From DQG towards DQG+T1+T2, one inequality at a time: H₂CNNO with C–H1 at 1.3 Å, (6e, 6o)

The model geometry is Cs, with these bond lengths in Å: C–N1 1.26; N1–N2 1.20; N2–O 1.21; each C–H 1.08. Angles: N2–N1–C 154°, O–N2–N1 134°, H1–C–N1 120°. Dihedrals: N2–N1–C–H1 −93°, O–N2–N1–C 180°. From there C–H1 is set to 1.3 Å, the pieces moving rigidly. H is the Coulomb Hamiltonian of 6 electrons in the 6 natural orbitals of a singlet CASSCF/cc-pVDZ solution, with 12 inner orbitals kept full. This finite model is defined by its integrals in double precision, and its lower bounds say nothing about the continuum.

Orbitals (main atomic weights):
1: σ(C–H1); H1 1s 44%, C 2p 39%
2: mixed; O 2p 67%, N1 2p 15%
3: π(C–N1); C 2p 48%, N1 2p 41%
4: π*(C–N1); C 2p 51%, N1 2p 37%
5: π*(N1–N2, N2–O); N2 2p 47%, O 2p 28%
6: σ*(C–H1); H1 1s 50%, C 2p 26%

The determinant Φ with occupations |222000⟩ lies at −222.5967 hartree. E is H's lowest singlet eigenvalue, in millihartree (mEh) from there, and −E will be called the correlation energy. Starting from the DQG lower bound, how much does each short violated inequality of type T1 or T2 buy?

Energy bounds are rounded outwards (lower ones down, upper ones up). The gaps and percentages that follow come from the printed numbers.

⟨H⟩ is linear in the one- and two-electron density matrices (the moments), so its minimum under conditions that every state obeys is a lower bound, here certified in interval arithmetic. The minimizing moments are called the optimum. With annihilators a, occupations n = a†a and their total N, ⟨B†B⟩ ≥ 0 for any linear combination B of monomials aa (D), a†a† (Q) or a†a (G). For aaa (T1) or a†aa (T2), the three-electron terms cancel in ⟨B†B + BB†⟩ ≥ 0. The moments are spin-invariant, and obey the sum rules ⟨X(N − 6)⟩ = ⟨XS_z⟩ = 0 for X = 1 or a†a.

Full CI (175 singlet functions) gives a state Ψ with the leading weights |222000⟩ 0.899, |220200⟩ 0.043, |202020⟩ 0.035, |022002⟩ 0.012, |121101⟩ 0.0033, |200220⟩ 0.0016 and occupations 1.964, 1.923, 1.905, 0.095, 0.078, 0.035. Ψ proves E ≤ −94.3338 and is numerically exact, so a lower bound's gap to that is its own slack. DQG gives E ≥ −99.80, a gap of 5.8% of the correlation energy, and DQG+T1+T2 gives E ≥ −94.4611 (0.13%, in 2.8 s). Each step below finds a few monomials that expose a violation in the last optimum, imposes the condition on all their combinations (a small block of its matrix), and minimizes again. Progress is given as a share of the way from DQG to DQG+T1+T2. Moments are uncertified, and those of the DQG optimum include the occupations 1.961, 1.920, 1.898, 0.102, 0.080, 0.039.

Step 1. The optimum violates T2 on orbitals 1 [σ(C–H1)], 3 [π(C–N1)], 4 [π*(C–N1)] and 6 [σ*(C–H1)]. Take B₁ = a†₁↓a₆↓a₃↑ and B₂ = a†₁↓a₄↓a₁↑ (braces are anticommutators).
rounded mean of | Ψ | DQG
{B₁†, B₁} = (1−n₁↓)n₃↑n₆↓ + n₁↓(1−n₃↑)(1−n₆↓) = n₁↓ − n₁↓n₃↑ − n₁↓n₆↓ + n₃↑n₆↓ | 0.0588 | 0.0560
{B₂†, B₂} = n₁↑(1−n₁↓)n₄↓ + (1−n₁↑)n₁↓(1−n₄↓) | 0.0023 | −0.0003
{B₁†, B₂} = [(1−n₁↓) + n₁↓]a†₃↑a†₆↓a₄↓a₁↑ = a†₃↑a†₆↓a₄↓a₁↑ | −0.0084 | −0.0122
The last column's −0.0003 for B₂ is already impossible, and the cross term makes it worse. For B = B₁ + 3B₂, ⟨B†B + BB†⟩ = 0.0560 − 9×0.0003 − 6×0.0122 = −0.0199, against 0.0291 in Ψ. Then E ≥ −99.50, up by 0.30, and 5.6% of the way.

Step 2. The optimum violates T1 on orbitals 1 [σ(C–H1)], 3 [π(C–N1)], 4 [π*(C–N1)] and 6 [σ*(C–H1)]. Take B₁ = a₄↓a₄↑a₁↑ and B₂ = a₆↓a₄↑a₃↑.
rounded mean of | Ψ | after step 1
{B₁†, B₁} = n₁↑n₄↑n₄↓ + (1−n₁↑)(1−n₄↑)(1−n₄↓) = 1 − n₁↑ − n₄↑ − n₄↓ + n₁↑n₄↑ + n₁↑n₄↓ + n₄↑n₄↓ | 0.0593 | 0.0554
{B₂†, B₂} = n₃↑n₄↑n₆↓ + (1−n₃↑)(1−n₄↑)(1−n₆↓) | 0.0014 | −0.0004
{B₁†, B₂} = [n₄↑ + (1−n₄↑)]a†₁↑a†₄↓a₆↓a₃↑ = a†₁↑a†₄↓a₆↓a₃↑ | −0.0084 | −0.0109
The last column's −0.0004 for B₂ is already impossible, and the cross term makes it worse. For B = B₁ + 4B₂, ⟨B†B + BB†⟩ = 0.0554 − 16×0.0004 − 8×0.0109 = −0.0382, against 0.0145 in Ψ. Then E ≥ −99.28, up by 0.22, and 9.7% of the way.

Step 3. The optimum violates T1 on orbitals 2 [mixed], 3 [π(C–N1)], 4 [π*(C–N1)], 5 [π*(N1–N2, N2–O)] and 6 [σ*(C–H1)]. Take B₁ = a₅↑a₄↓a₃↑ and B₂ = a₆↓a₅↑a₂↑.
rounded mean of | Ψ | after step 2
{B₁†, B₁} = n₃↑n₄↓n₅↑ + (1−n₃↑)(1−n₄↓)(1−n₅↑) = 1 − n₃↑ − n₄↓ − n₅↑ + n₃↑n₄↓ + n₃↑n₅↑ + n₄↓n₅↑ | 0.0016 | 0.0031
{B₂†, B₂} = n₂↑n₅↑n₆↓ + (1−n₂↑)(1−n₅↑)(1−n₆↓) | 0.0015 | 0.0002
{B₁†, B₂} = −[n₅↑ + (1−n₅↑)]a†₃↑a†₄↓a₆↓a₂↑ = −a†₃↑a†₄↓a₆↓a₂↑ | 0.0000 | −0.0032
In the last column the cross term's size exceeds the Cauchy–Schwarz limit √(0.0031×0.0002) = 0.0008. For B = B₁ + B₂, ⟨B†B + BB†⟩ = 0.0031 + 0.0002 − 2×0.0032 = −0.0031, against 0.0031 in Ψ. Then E ≥ −99.23, up by 0.05, and 11% of the way.

Step 4. The optimum violates T2 on orbitals 1 [σ(C–H1)], 3 [π(C–N1)], 4 [π*(C–N1)] and 5 [π*(N1–N2, N2–O)]. Take B₁ = a†₃↓a₃↑a₁↓ and B₂ = a†₅↑a₄↑a₃↑.
rounded mean of | Ψ | after step 3
{B₁†, B₁} = n₁↓n₃↑(1−n₃↓) + (1−n₁↓)(1−n₃↑)n₃↓ = n₃↓ + n₁↓n₃↑ − n₁↓n₃↓ − n₃↑n₃↓ | 0.0038 | 0.0036
{B₂†, B₂} = n₃↑n₄↑(1−n₅↑) + (1−n₃↑)(1−n₄↑)n₅↑ | 0.0011 | 0.0001
{B₁†, B₂} = −[n₃↑ + (1−n₃↑)]a†₁↓a†₅↑a₄↑a₃↓ = −a†₁↓a†₅↑a₄↑a₃↓ | 0.0001 | 0.0031
In the last column the cross term's size exceeds the Cauchy–Schwarz limit √(0.0036×0.0001) = 0.0006. For B = B₁ − B₂, ⟨B†B + BB†⟩ = 0.0036 + 0.0001 − 2×0.0031 = −0.0025, against 0.0047 in Ψ. Then E ≥ −99.20, up by 0.03, and 11% of the way.

Step 5. The optimum violates T1 on orbitals 2 [mixed], 3 [π(C–N1)], 4 [π*(C–N1)] and 5 [π*(N1–N2, N2–O)]. Take B₁ = a₄↓a₄↑a₂↑ and B₂ = a₅↓a₄↑a₃↑.
rounded mean of | Ψ | after step 4
{B₁†, B₁} = n₂↑n₄↑n₄↓ + (1−n₂↑)(1−n₄↑)(1−n₄↓) = 1 − n₂↑ − n₄↑ − n₄↓ + n₂↑n₄↑ + n₂↑n₄↓ + n₄↑n₄↓ | 0.0799 | 0.0755
{B₂†, B₂} = n₃↑n₄↑n₅↓ + (1−n₃↑)(1−n₄↑)(1−n₅↓) | 0.0009 | −0.0002
{B₁†, B₂} = [n₄↑ + (1−n₄↑)]a†₂↑a†₄↓a₅↓a₃↑ = a†₂↑a†₄↓a₅↓a₃↑ | 0.0046 | 0.0112
The last column's −0.0002 for B₂ is already impossible, and the cross term makes it worse. For B = B₁ − 5B₂, ⟨B†B + BB†⟩ = 0.0755 − 25×0.0002 − 10×0.0112 = −0.0415, against 0.0564 in Ψ. Then E ≥ −99.13, up by 0.07, and 13% of the way.

Step 6. The optimum violates T1 on orbitals 1 [σ(C–H1)], 3 [π(C–N1)], 4 [π*(C–N1)] and 6 [σ*(C–H1)]. Take B₁ = a₆↑a₃↓a₃↑ and B₂ = a₄↑a₃↑a₁↓.
rounded mean of | Ψ | after step 5
{B₁†, B₁} = n₃↑n₃↓n₆↑ + (1−n₃↑)(1−n₃↓)(1−n₆↑) = 1 − n₃↑ − n₃↓ − n₆↑ + n₃↑n₃↓ + n₃↑n₆↑ + n₃↓n₆↑ | 0.0591 | 0.0580
{B₂†, B₂} = n₁↓n₃↑n₄↑ + (1−n₁↓)(1−n₃↑)(1−n₄↑) | 0.0014 | −0.0005
{B₁†, B₂} = −[n₃↑ + (1−n₃↑)]a†₃↓a†₆↑a₄↑a₁↓ = −a†₃↓a†₆↑a₄↑a₁↓ | 0.0084 | 0.0096
The last column's −0.0005 for B₂ is already impossible, and the cross term makes it worse. For B = B₁ − 4B₂, ⟨B†B + BB†⟩ = 0.0580 − 16×0.0005 − 8×0.0096 = −0.0268, against 0.0143 in Ψ. Then E ≥ −98.89, up by 0.24, and 17% of the way.

Step 7. The optimum violates T1 on orbitals 1 [σ(C–H1)], 3 [π(C–N1)] and 4 [π*(C–N1)]. Take B₁ = a₃↑a₁↓a₁↑ and B₂ = a₄↓a₄↑a₃↑.
rounded mean of | Ψ | after step 6
{B₁†, B₁} = n₁↑n₁↓n₃↑ + (1−n₁↑)(1−n₁↓)(1−n₃↑) = 1 − n₁↑ − n₁↓ − n₃↑ + n₁↑n₁↓ + n₁↑n₃↑ + n₁↓n₃↑ | 0.9356 | 0.9380
{B₂†, B₂} = n₃↑n₄↑n₄↓ + (1−n₃↑)(1−n₄↑)(1−n₄↓) | 0.0002 | −0.0003
{B₁†, B₂} = [n₃↑ + (1−n₃↑)]a†₁↑a†₁↓a₄↓a₄↑ = a†₁↑a†₁↓a₄↓a₄↑ | −0.0123 | −0.0371
The last column's −0.0003 for B₂ is already impossible, and the cross term makes it worse. For B = B₁ + 15B₂, ⟨B†B + BB†⟩ = 0.9380 − 225×0.0003 − 30×0.0371 = −0.2425, against 0.6116 in Ψ. Then E ≥ −98.67, up by 0.22, and 21% of the way.

Step 8. The optimum violates T2 on orbitals 1 [σ(C–H1)], 3 [π(C–N1)] and 6 [σ*(C–H1)]. Take B₁ = a†₁↓a₆↓a₃↑ and B₂ = a†₃↓a₆↓a₁↑.
rounded mean of | Ψ | after step 7
{B₁†, B₁} = (1−n₁↓)n₃↑n₆↓ + n₁↓(1−n₃↑)(1−n₆↓) = n₁↓ − n₁↓n₃↑ − n₁↓n₆↓ + n₃↑n₆↓ | 0.0588 | 0.0570
{B₂†, B₂} = n₁↑(1−n₃↓)n₆↓ + (1−n₁↑)n₃↓(1−n₆↓) | 0.0014 | −0.0001
{B₁†, B₂} = −[n₆↓ + (1−n₆↓)]a†₃↑a†₃↓a₁↓a₁↑ = −a†₃↑a†₃↓a₁↓a₁↑ | −0.0032 | −0.0093
The last column's −0.0001 for B₂ is already impossible, and the cross term makes it worse. For B = B₁ + 4B₂, ⟨B†B + BB†⟩ = 0.0570 − 16×0.0001 − 8×0.0093 = −0.0190, against 0.0556 in Ψ. Then E ≥ −98.64, up by 0.03, and 22% of the way.

Some later steps, taken in the same way:
step | type | the block's lowest eigenvalue | E ≥ | of the way | gap over −E
10 | T2 | −0.0017 | −98.48 | 25% | 4.4%
15 | T2 | −0.0010 | −98.41 | 26% | 4.3%
20 | T1 | −0.0013 | −98.22 | 30% | 4.1%
30 | T2 | −0.00092 | −97.96 | 34% | 3.8%
40 | T1 | −0.00072 | −97.59 | 41% | 3.5%

At step 10, withdrawing the block of step 1, 2, 3, 4, 5, 6, 7 or 8 would cost 0.07, 0.63, under 0.01, under 0.01, 0.01, 0.49, 0.35 or 0.04 mEh. After step 40, the whole matrices still have an eigenvalue of −0.0048 in T1 and −0.010 in T2.